Ising model on the honeycomb lattice, with J₁ and J₅

The infinite honeycomb lattice consists of the integer points (x, y) with x − y not divisible by 3, with metric R² = x² + xy + y². Each site has a spin σ = ±1, and H = Σ J σᵢσⱼ, counting each pair once, with couplings labelled by symmetry class.

class | R² | example | pairs per site
1 | 1 | (1,0) to (0,1) | 3/2
5 | 9 | (−2,0) to (1,0) | 3

Bound the ground-state energy per site, E₀, for (J₁, J₅) = (1, 1), (−2, 1), (−12, 1) and (12, 1).

With spatial averages C = ⟨σᵢσⱼ⟩, the energy per site is E = (3/2)J₁C₁ + 3J₅C₅. An inequality that holds in every state of a small cluster can be averaged over all the cluster's symmetry images. That makes it a linear constraint on these moments in any configuration, periodic or not. Below, a, b, c, … are the values on a cluster's sites, in order, and brackets give the classes of their pairs. Each step adds a constraint that the last optimum violates, and minimizes E again. The steps were picked from a wider search, with the final certificate known.

For (1, 1), E = (3/2)C₁ + 3C₅. Term by term, E ≥ −9/2 at the moments (C₁, C₅) = (−1, −1).
On the equilateral triangle a (0,1), b (3,1), c (0,4) [all pairs in class 5], ⟨(a+b+c)²⟩ = 3 + 6C₅ ≥ 1, as the sum is odd, so L₁ = 1 + 3C₅ ≥ 0. It was −2 at the last optimum; now linear programming gives E ≥ −5/2 at (−1, −1/3).
On the 5-site cluster a (0,1), b (1,0), c (2,0), d (−1,0), e (−1,1) [ab, bc, de, ea in class 1; cd in 5], one of a ≠ b, b ≠ c, c ≠ d, d ≠ e, e ≠ a must fail. Their failure rates obey 4(1 + C₁)/2 + (1 + C₅)/2 ≥ 1, or L₂ = 3 + 4C₁ + C₅ ≥ 0. It was −4/3; now E ≥ −2 at (−2/3, −1/3).
The certificate is E + 2 = (7/8)L₁ + (3/8)L₂, in which no term is negative. From above, a search of periodic cells suggests σ = −1 only where x − y ≡ 1, 4, 8, 11 mod 12 (8-site cell). Per cell 10 of 12 and 16 of 24 pairs are antiparallel, which matches the optimum, so E₀ = −2.
Relative to the ordering energy (a uniformly random configuration’s energy minus this one’s), 2, the gap went 125%, 25%, 0, and dropping one constraint reopens it to 88% (L₁) or 25% (L₂). For general couplings the multipliers are (8J₅ − J₁)/8 on L₁ and 3J₁/8 on L₂. Varying J₅ alone, the proof holds for J₅ ≥ 1/8. Below 1/8 the structure is beaten by σ = −1 only where x − y ≡ 2 mod 3 (2-site cell), with moments (−1, 1).

For (−2, 1), E = −3C₁ + 3C₅. With L₁ and L₂, E ≥ −4 at (1, −1/3).
On a (−1,0), b (−1,1), c (0,1), d (1,0), e (2,0) [ab, bc, cd, de in 1; ea in 5], one of a = b, b = c, c = d, d = e, e ≠ a must fail. Their failure rates obey 4(1 − C₁)/2 + (1 + C₅)/2 ≥ 1, or L₃ = 3 − 4C₁ + C₅ ≥ 0. It was −4/3; now E ≥ −3 at (2/3, −1/3).
The certificate is E + 3 = (3/4)L₁ + (3/4)L₃. Take σ = −1 only where x − y ≡ 1, 2, 4, 5 mod 12 (8-site cell). Per cell 2 of 12 and 16 of 24 pairs are antiparallel, which matches the optimum, so E₀ = −3.
Relative to the ordering energy, 3, the gap went 33%, 0, and dropping one constraint reopens it to 50% (L₁) or 33% (L₃). The simpler choice of σ = +1 everywhere has moments (1, 1), so the certificate's nonzero term is L₁ = 4, and it lies (3/4)·4 = 3 above the lower bound.

For (−12, 1), E = −18C₁ + 3C₅. With L₁ to L₃, E ≥ −15 at (1, 1).
The certificate is E + 15 = 3L₃ + 6(1 − C₁). Take σ = +1 everywhere. Per cell 0 of 3 and 0 of 6 pairs are antiparallel, which matches the optimum, so E₀ = −15.
Relative to the ordering energy, 15, dropping one constraint reopens the gap to 27% (L₃). As C₅ = 1 + L₃ − 4(1 − C₁), and C₅ ≤ 1 always, any configuration within ε of E₀ has 1 − (2/3)ε ≤ C₅ ≤ 1.

For (12, 1), E = 18C₁ + 3C₅. With L₁ to L₃, E ≥ −15 at (−1, 1).
The certificate is E + 15 = 3L₂ + 6(1 + C₁). Take σ = −1 only where x − y ≡ 2 mod 3 (2-site cell). Per cell 3 of 3 and 0 of 6 pairs are antiparallel, which matches the optimum, so E₀ = −15.
Relative to the ordering energy, 15, dropping one constraint reopens the gap to 27% (L₂). As C₅ = 1 + L₂ − 4(1 + C₁), and C₅ ≤ 1 always, any configuration within ε of E₀ has 1 − (2/3)ε ≤ C₅ ≤ 1.

The searches whose results were kept took 0.4 s.